The first gap of a non-separable two-dimensional optical lattice, without searching the zone

An atom in the infinite continuum has H = −(∂x² + ∂y²) + V, of period 2π in each coordinate, with

V = −C₁ − C₂ − 0.2 C₃
C₁ = cos x
C₂ = cos y
C₃ = cos x cos y

All quantities are dimensionless, and Eₙ(k) is the nth Bloch level. Bound Δ = min E₂(k) − max E₁(k).

Bounds are rounded outwards (lower ones down, upper ones up). Percentages and bounds on Δ come from the printed numbers.

First compare with separable potentials. For factors in [−1, 1], a product falls short of 1 by at most the sum of their shortfalls, and is at most the mean of their squares. Both bounds are exact at the origin:

−1 + cos x + cos y ≤ C₃ ≤ 1/2 + (1/4) cos 2x + (1/4) cos 2y
V ≥ V₋ = −0.1 − cos x − 0.05 cos 2x − cos y − 0.05 cos 2y
V ≤ V₊ = 0.2 − 1.2 cos x − 1.2 cos y

Their bands are sums of one-dimensional bands, whose edges are periodic or antiperiodic levels. Leaving out the constants:

axis | V₋: band 1 starts above | V₋: band 2 starts above | V₊: band 1 ends below
x | −0.388 | 0.607 | −0.484
y | −0.388 | 0.607 | −0.484

So E₁ ≤ 0.2 − 0.484 − 0.484 = −0.768 and, exciting along x, E₂ ≥ −0.1 + 0.607 − 0.388 = 0.119. That proves Δ ≥ 0.887.

Next put walls at x, y = ±π. Every Bloch state is allowed by free (Neumann) walls, and every state within hard (Dirichlet) walls obeys any Bloch condition. So at all k, E₂ is at least the second free level N₂, and E₁ at most the first hard level D₁. The box's states separate by parity. Term by term, V ≥ v = −(1×1 + 1×1 + 0.2×1) = −2.2.

The factor cosⁿ(x/2) vanishes on the walls, and has ⟨−∂x²⟩ = n²/(8n − 4) and ⟨cos hx⟩ = n!²/[(n − h)!(n + h)!]. The product with n = 2 and 2 has kinetic energy 1/3 + 1/3, and ⟨C₁⟩ = 2/3, ⟨C₂⟩ = 2/3 and ⟨C₃⟩ = 4/9. So D₁ ≤ −0.755.

N₂ is the least of the second all-even free level and the other parities' lowest ones. To see how one is bounded, take the lowest that is odd only in x.

function | kinetic energy t | mean square
f₁ = sin(x/2) | 0.25 | 1/2
f₂ = sin(x/2) cos y | 1.25 | 1/4
f₃ = sin(3x/2) | 2.25 | 1/2
f₄ = sin(3x/2) cos y | 3.25 | 1/4
f₅ = sin(x/2) cos 2y | 4.25 | 1/4
f₆ = sin(3x/2) cos 2y | 6.25 | 1/4

C₁f₁ = −(1/2) f₁ + (1/2) f₃
C₂f₁ = f₂
C₃f₁ = −(1/2) f₂ + (1/2) f₄
Vf₁ = 0.5 f₁ − 0.9 f₂ − 0.5 f₃ − 0.1 f₄
C₁f₂ = −(1/2) f₂ + (1/2) f₄
C₂f₂ = (1/2) f₁ + (1/2) f₅
C₃f₂ = −(1/4) f₁ + (1/4) f₃ − (1/4) f₅ + (1/4) f₆
Vf₂ = −0.45 f₁ + 0.5 f₂ − 0.05 f₃ − 0.5 f₄ − 0.45 f₅ − 0.05 f₆

Orthogonal to f₁ and f₂, H ≥ t + v ≥ 2.25 − 2.2 = 0.05. So E = −0.3 is a lower bound if the Schur complement of H − E on f₁ and f₂ is nonnegative. Each other function lowers that by at most the product of its couplings over t + v − E, which leaves 1/2 × [[a, b], [b, c]], with
a = 1.05 − 0.25/0.35 − 0.005/1.35 ≥ 0.332
c = 1.025 − 0.0025/0.35 − 0.125/1.35 − 0.10125/2.35 − 0.00125/4.35 ≥ 0.881
|b| = |−0.45 − 0.025/0.35 − 0.025/1.35| ≤ 0.54
As a > 0 and ac ≥ b², this level is at least −0.3. That is no better than the 0.119 from V₋.

In large bases of sines and cosines, Ritz's method and a Schur complement, with V ≥ −2.2 on the omitted functions, give:

walls | first function | its energy | lowest level | second level
free | 1 | 0 | [−0.836, −0.835] | [0.928, 0.929]
free | sin(y/2) | 0.75 | [0.23269, 0.23270] | –
free | sin(x/2) | 0.75 | [0.23269, 0.23270] | –
free | sin(x/2) sin(y/2) | 1.45 | [1.182, 1.183] | –
hard | cos(x/2) cos(y/2) | −0.55 | [−0.78793, −0.78792] | –

So N₂ ≥ 0.23269, from the sin(x/2) level, D₁ ≤ −0.78792, and Δ ≥ 1.02061. Conversely, E₂ ≤ 0.23270 at k = (1/2, 0) and E₁ ≥ −0.78793 at (1/2, 1/2), so Δ ≤ 1.02063. Reflected in the walls, a box's states are Bloch states, and here the walls lose nothing within the precision. Smaller bases, with at least one function for each level, fall short of that upper bound on Δ as follows.

kinetic energy up to | free functions | N₂ ≥ | D₁ ≤ | Δ ≥ | relative shortfall | time
1 | 6 | −1.19 | −0.54 | −0.65 | 164% | 9 ms
2.5 | 13 | 0.03 | −0.77 | 0.80 | 22% | 19 ms
5 | 22 | 0.2287 | −0.7836 | 1.0123 | 0.82% | 8 ms
10 | 39 | 0.23266 | −0.78790 | 1.02056 | 0.0069% | 9 ms

Moving one pair of walls to 0 and 2π gives N₂ ≥ −0.812 and D₁ ≤ 0.266 for x; N₂ ≥ −0.812 and D₁ ≤ 0.266 for y. Each of these fails to separate the bands.